Ground state of 20 particles with the Coulomb repulsion 1/r on an oblate spheroid

20 identical classical particles lie on the spheroid ρ² + (z/0.25)² = 1 (ρ is the distance from the z axis). Each of the 190 pairs adds v = 1/r, with r the straight-line distance. Enclose the lowest energy E₀ over all configurations.

Bounds, including the cost of any other n, are rounded outwards (lower ones down, upper ones up). Gaps come from the printed bounds.

The tangent in r² at r = 1.45 gives v ≥ 1.0344 − 0.16401r² (rounded outwards). All points lie in a ball of squared radius 1, so Σ_pairs r² ≤ 400, and E₀ ≥ 130.9. A regular 20-gon at ρ = 1 has the distances 0.313, 0.618, 0.908, 1.176, 1.414, 1.618, 1.782, 1.902, 1.975, 2. Unrounded, they give v = 3.19623, 1.61803, 1.10134, 0.850651, 0.707107, 0.618034, 0.561163, 0.525731, 0.506233, 0.500000, so E₀ ≤ 198.70.

The best of 600 numerical descents (point group D2d), with its particles grouped by place on the meridian, and with distances and energies from the unrounded positions:
particles | ρ | z | azimuths φ (°) | nearest r | Σv within
2 | 0.405 | 0.229 | 79 259 | 0.651 | 1.2350
16 | 1 | −0.003 to 0.003 | 0 22 45 67 90 112 135 157 180 202 225 247 270 292 315 337 | 0.389 | 118.0695
2 | 0.405 | −0.229 | 169 349 | 0.651 | 1.2350
Pairs between rows add 32.2775 (1 with 2), 5.4593 (1 with 3), 32.2775 (2 with 3). The total, verified and rounded up, gives E₀ ≤ 190.554.

Let K(x, x′) = Σ_m K_m(s, s′) cos m(φ − φ′), s being the place on the meridian. If each K_m is a positive semidefinite form in a few functions of s, then Σ_ij K, with i = j included, is a sum of squares. Subtracting it and sharing the one-body terms among the pairs gives E₀ ≥ 190 min [v − 2K(x, x′) + W(x) + W(x′)] with W = −K(x, x)/19. With functions adapted to the trial configuration above, a semidefinite program picks K at sampled positions, and the minimum is then bounded rigorously on small cells that cover all positions. Its dual, the relaxed optimum, is a pair distribution that no configuration need have. The table gives its (uncertified) particle count and mean z in zones cut midway between the rows above. Gaps are relative to 20a|v′(a)| = 51.3, with a = 0.390 the median nearest distance.
functions for m = 0, 1, … | relaxed optimum | lower bound | gap | seconds
4 1 1 1 1 | 0.18 at 0.24, 19.16 at ≈0, 0.66 at −0.24 | 172.5 | 35% | 5.2
5 3 2 1 1 1 1 | 0.95 at 0.24, 18.09 at ≈0, 0.96 at −0.24 | 183.05 | 15% | 5.5
7 5 4 3 3 1 1 1 1 1 | 1.66 at 0.23, 16.66 at ≈0, 1.68 at −0.23 | 188.71 | 3.6% | 7.9
10 7 7 6 5 4 3 3 2 1 1 1 1 1 | 2 at 0.23, 16 at ≈0, 2 at −0.23 | 190.480 | 0.14% | 15
13 11 10 9 8 7 6 5 5 4 3 3 2 2 1 1 1 1 | 2 at 0.23, 16 at ≈0, 2 at −0.23 | 190.526 | 0.055% | 20

A harmonic costs nothing on a thin ring where its own sum vanishes. On the trial's largest row, the unrounded angles give Σ_ij cos m(φ − φ′) = 0, 0, 0, 0.005, 0, 0, 0, 5×10⁻⁵, 0, 0, 0, 0.04, 0, 0 for m = 1 to 14. Most of the best kernel's gap of 0.028 is lost in passing from sampled positions to whole cells.

The number n of particles with |z| < 0.25 cos(π/4) ≈ 0.177 is 16 in the trial and 16 in the best kernel's relaxed optimum. Once n is fixed, pairs with two, one or no particles there can have separate minima. For n = 16 a new kernel gives 120 × 1.005435 + 64 × 1.000356 + 6 × 0.975785 ≥ 190.529. One more kernel is made for n = 0 to 15 together and one for n = 17 to 20 together (102 s in all), and each n takes the best bound from any kernel, the earlier ones included:
n | E, at least
0 to 13 | 192.053
14 | 191.421
15 | 190.813
16 | 190.529
17 | 190.730
18 | 191.370
19 to 20 | 191.797
Every ground state thus has n = 16, and any other n costs at least 0.17 more. In all, 190.529 ≤ E₀ ≤ 190.554, a gap of 0.049% against the tangent's 116%.